Casimir inequalities for a spin-(1, ½, ½, ½) Heisenberg strip with four sites, one square and one pendant spin per cell

Each cell n ∈ ℤ has spins aₙ, bₙ, cₙ and dₙ of lengths 1, ½, ½ and ½ (ħ = 1), and

H = Σₙ [aₙ·bₙ + aₙ·cₙ + cₙ·dₙ + cₙ·cₙ₊₁ + dₙ·aₙ₊₁].

Bound the ground-state energy per cell, e, in exact rationals by adding angular momenta.

Bounds and percentage ranges are rounded outwards (lower ends down, upper ends up), but a fraction's decimal after ≈ is rounded to the nearest. The gap and percentages come from the printed bounds.

Averaged over n, let x = ⟨aₙ·bₙ⟩, y = ⟨aₙ·cₙ⟩, z = ⟨cₙ·dₙ⟩, u = ⟨cₙ·cₙ₊₁⟩ and v = ⟨dₙ·aₙ₊₁⟩, so that e = x + y + z + u + v. A block here is two groups of spins, with one coupling inside each and one between them. The pairs in a group of total length A add up to [A(A + 1) − Σs(s + 1)]/2, and groups of lengths A ≥ B have a scalar product in [−B(A + 1), AB]. A block's lowest level is a linear inequality on the means, and a linear program combines these.

Single bonds give x ≥ −1, y ≥ −1, z ≥ −3/4, u ≥ −3/4 and v ≥ −1, so e ≥ −1 − 1 − 3/4 − 3/4 − 1 = −9/2 = −4.5.

Blocks of three spins:
- c₂·(c₁ + a₂) ≥ −½×(3/2 + 1), so y + u ≥ −5/4 (the last optimum had −7/4).
- d₁·(c₁ + a₂) ≥ −½×(3/2 + 1), so z + v ≥ −5/4 (was −7/4).
Then e = x + (y + u) + (z + v) ≥ −1 − 5/4 − 5/4 = −7/2 = −3.5. An optimal point is x = −1, y = −3/4, z = −1/2, u = −1/2, v = −3/4.

Blocks of four spins:
- a₂·(d₁ + b₂ + c₂) ≥ −1×(3/2 + 1), so x + y + v ≥ −5/2.
- c₂·(c₁ + a₂ + d₂) ≥ −½×(2 + 1), so y + z + u ≥ −3/2 (was −7/4).
- c₂·(c₁ + a₂ + c₃) ≥ −½×(2 + 1), so y + 2u ≥ −3/2 (was −7/4).
Then e = (2/3)x + (1/3)(x + y + v) + (1/3)(y + z + u) + (1/3)(y + 2u) + (2/3)(z + v) ≥ −2/3 − 5/6 − 1/2 − 1/2 − 5/6 = −10/3 ≈ −3.3333. An optimal point is x = −1, y = −2/3, z = −5/12, u = −5/12, v = −5/6.

Blocks of five spins:
- c₂·(c₁ + a₂ + d₂ + c₃) ≥ −½×(5/2 + 1), so y + z + 2u ≥ −7/4 (was −23/12).
Then e = (1/2)x + (1/2)(x + y + v) + (1/2)(y + z + 2u) + (1/2)(z + v) ≥ −1/2 − 5/4 − 7/8 − 5/8 = −13/4 = −3.25. An optimal point is x = −1, y = −1/2, z = −1/4, u = −1/2, v = −1. Such blocks of six gain nothing in x, y, z, u and v alone.

All two-group blocks of up to six among nine consecutive spins (ordered a₁, b₁, c₁, d₁, a₂, …), with 32 unknowns, stay at −13/4.

From above, take products of blocks in which two groups at full length are coupled to their least total spin. The projection theorem gives the moments, and a bond between blocks has their product. Periods of 1 and 2 cells were searched.
- Single spins, repeated every two cells: point a₁, d₁, b₂, c₂ up and b₁, c₁, a₂, d₂ down. Then x = −1/2, y = −1/2, z = −1/4, u = −1/4 and v = −1/2, so e ≤ −2.
- Pairs, repeated every two cells: couple a₁ with b₁ to total spin ½, pointing up, so that ⟨a₁·b₁⟩ = −1, ⟨aᶻ₁⟩ = 2/3 and ⟨bᶻ₁⟩ = −1/6; likewise a₂ with b₂, pointing down; point d₁, c₂ up and c₁, d₂ down. Then x = −1, y = −1/3, z = −1/4, u = −1/4 and v = −1/3, so e ≤ −13/6 ≈ −2.1667.
- Up to five spins, repeated every two cells: couple c₁ + a₂ (spin 3/2) with d₁ + b₂ + c₂ (spin 3/2) to a singlet, so that, for example, ⟨c₁·d₁⟩ = −5/12 and ⟨d₁·a₂⟩ = −5/6; couple d₂ + b₃ (spin 1) with a₃ to a singlet, so that, for example, ⟨d₂·a₃⟩ = −1. Then x = (−1 − 5/6)/2 = −11/12, y = (0 − 5/6)/2 = −5/12, z = (−5/12 + 0)/2 = −5/24, u = (−5/12 + 0)/2 = −5/24 and v = (−5/6 − 1)/2 = −11/12, so e ≤ −8/3 ≈ −2.6667.

Numerically, locally translation-invariant density matrices on 10 spins certify e ≥ −3.037 (0.9 s for the best cluster tried), and a matrix-product state of bond dimension 32 certifies e ≤ −2.968 (1 s). The gap between the rational bounds −13/4 and −8/3 is 0.583, about 20% of |e| ≈ 2.968. By the numerical bounds, the rational lower bound's own error is 36 to 49% of that gap.

The matrix-product state has x = −0.934, y = −0.621, z = −0.309, u = −0.283 and v = −0.821 (uncertified). Its excess over −13/4 is the sum of each inequality's slack times its multiplier:

inequality | slack | multiplier | product
x ≥ −1 | 0.066 | 1/2 | 0.033
x + y + v ≥ −5/2 | 0.124 | 1/2 | 0.062
y + z + 2u ≥ −7/4 | 0.254 | 1/2 | 0.127
z + v ≥ −5/4 | 0.120 | 1/2 | 0.060

These products, from the rounded means, add up to 0.282.

With coupling J on the v bonds, e = x + y + z + u + Jv. The inequalities above give:

J | optimal x, y, z, u, v | e ≥
0 to 1 | −1, −3/4, −1/2, −1/4, −3/4 | −5/2 − (3/4)J
1 to 4 | −1, −1/2, −1/4, −1/2, −1 | −9/4 − J